A moment hierarchy for spins 1/2 on a polyhedron of 24 triangles and 6 quadrilaterals

All 20 sites have spin s = 1/2. H = Σ J Sᵢ·Sⱼ over 48 bonds:
J = 1 on the path 1–2–…–20, 1–4, 1–9, 2–4, 2–7, 2–8, 2–9, 3–7, 4–6, 4–10, 5–10, 5–14, 5–16, 6–13, 6–14, 7–12, 7–13, 9–11, 9–12, 10–16, 11–16, 11–18, 12–18, 13–18, 14–19, 14–20, 15–19, 16–19, 17–19, 18–20
It has 1,048,576 states and 12 site symmetries. Enclose its ground-state energy E₀.

Bounds are rounded outwards (lower ones down, upper ones up). Gaps and percentages come from the printed bounds.

Luttinger–Tisza. As a matrix, J + diag(μ) ⪰ 0 for μ = 2 on {1,3,8,15,17,20}, 1.5 on {2,19}, 4 on {4,7,9,14,16,18} and 2.5 on {5,6,10,11,12,13}. Then H + ½Σ μSᵢ² is a sum of squares, and E₀ ≥ −½Σ μ s(s+1) = −½(6×2×0.75 + 2×1.5×0.75 + 6×4×0.75 + 6×2.5×0.75) ≥ −20.250. With s² instead, unentangled states have ⟨H⟩ ≥ −6.750.

Or split H into solvable pieces and their symmetry images, and add up the minima. S(A) sums the spins on the sites A:
  0.5 S₄·S(1,3,6,10) ≥ −0.5×(1/2)×(2 + 1) = −0.75 [6 images]
  0.25 S(1,2,4)² ≥ 0.25×(1/2)×(3/2) = 0.1875 [12 images]
  0.25 S(4,5,6)² ≥ 0.25×(1/2)×(3/2) = 0.1875 [12 images]
Pairs in several pieces get their full J: 2×0.5 = 1 on 1–2, 1–4, 2–4, 4–5, 4–6, 5–6 (and pairs equivalent by symmetry). Subtract the squares' s(s+1) terms, 18×0.75 = 13.5. So E₀ ≥ −6×0.75 + 12×0.1875 + 12×0.1875 − 13.5 = −13.5. Luttinger–Tisza's optimum would make 0.5 S₄·S(1,3,6,10) ≈ −1.31, below its minimum.

Singlets on 1–2, 3–4, 5–10, 6–13, 7–8, 9–11, 12–18, 14–20, 15–19, 16–17 give E₀ ≤ −10×0.75 = −7.5.

Matrix-product states of spin 0 keeping 10, 30, 100 and 248 multiplets (4 s) certify E₀ ≤ −10.765, −10.784, −10.784 and −10.784. From below, minimize ⟨H⟩ over moments that obey ⟨O†O⟩ ≥ 0 for O in a growing span of operators, and two commutator conditions that any ground state meets. Quadratics are Sᵢ·Sⱼ, Sᵢ×Sⱼ and the symmetric traceless tensors SᵢᵃSⱼᵇ. Gaps are relative to the best trial energy, −10.784:
  the identity and the 20 spins, which is Luttinger–Tisza with the best μ (28 moments, <0.1 s): E₀ ≥ −20.250, gap 88%
  + quadratics on the 48 bonds (290 moments, 0.2 s): E₀ ≥ −11.581, gap 7.4%
  + quadratics on 132 pairs within distance 2 (1224 moments, 2 s): E₀ ≥ −11.239, gap 4.2%
  + quadratics on all 190 pairs (1390 moments, 5 s): E₀ ≥ −11.144, gap 3.3%
  + ⟨[H, Sᵢ·Sⱼ×Sₖ]⟩ = 0 (1390 moments, 5 s): E₀ ≥ −11.108, gap 3.0%
  + ⟨[O†, [H, O]]⟩ ≥ 0 (1390 moments, 20 s): E₀ ≥ −11.029, gap 2.3%
So −0.5515 ≤ E₀/20 ≤ −0.5392. Entanglement gains at least −6.75 + 10.784 = 4.034, and the enclosure's width, 0.245, is 6.1% of that.

The quadratics gain 9.106 in reaching −11.144. That bound falls to −11.263 (1% of the gain lost) without Sᵢ·Sⱼ, falls to −11.258 (1% of the gain lost) without Sᵢ×Sⱼ and falls to −11.154 (under 1% of the gain lost) without the tensors.

Uncertified mean ⟨Sᵢ·Sⱼ⟩ in the last relaxation (trial state in brackets), for 66 of the 190 pairs:
  distance 1: −0.378 (−0.398) on 6 pairs like 1–2, −0.344 (−0.355) on 12 pairs like 1–4, 0.100 (0.144) on 6 pairs like 2–4, 0.038 (0.106) on 6 pairs like 4–5, −0.306 (−0.308) on 12 pairs like 4–6, −0.298 (−0.324) on 6 pairs like 5–6
  distance 2: 0.204 (0.208) on 6 pairs like 1–3
  distance 3: −0.081 (−0.112) on 6 pairs like 1–13
  distance 4: −0.022 (−0.055) on 6 pairs like 1–15
The pieces' gap of 25% arises as the trial state's unrounded correlations give 0.5 S₄·S(1,3,6,10) ≈ −0.66 against −0.75, 0.25 S(1,2,4)² ≈ 0.26 against 0.1875 and 0.25 S(4,5,6)² ≈ 0.30 against 0.1875.

With ⟨H⟩ at most the trial energy, quadratics and commutators certify that in any ground state ⟨Sᵢ·Sⱼ⟩, averaged over the 6 pairs like 2–4, is in [−0.143, 0.194], which leaves its sign open. Likewise S(S+1) ≤ 4.6, so the total spin is at most 1.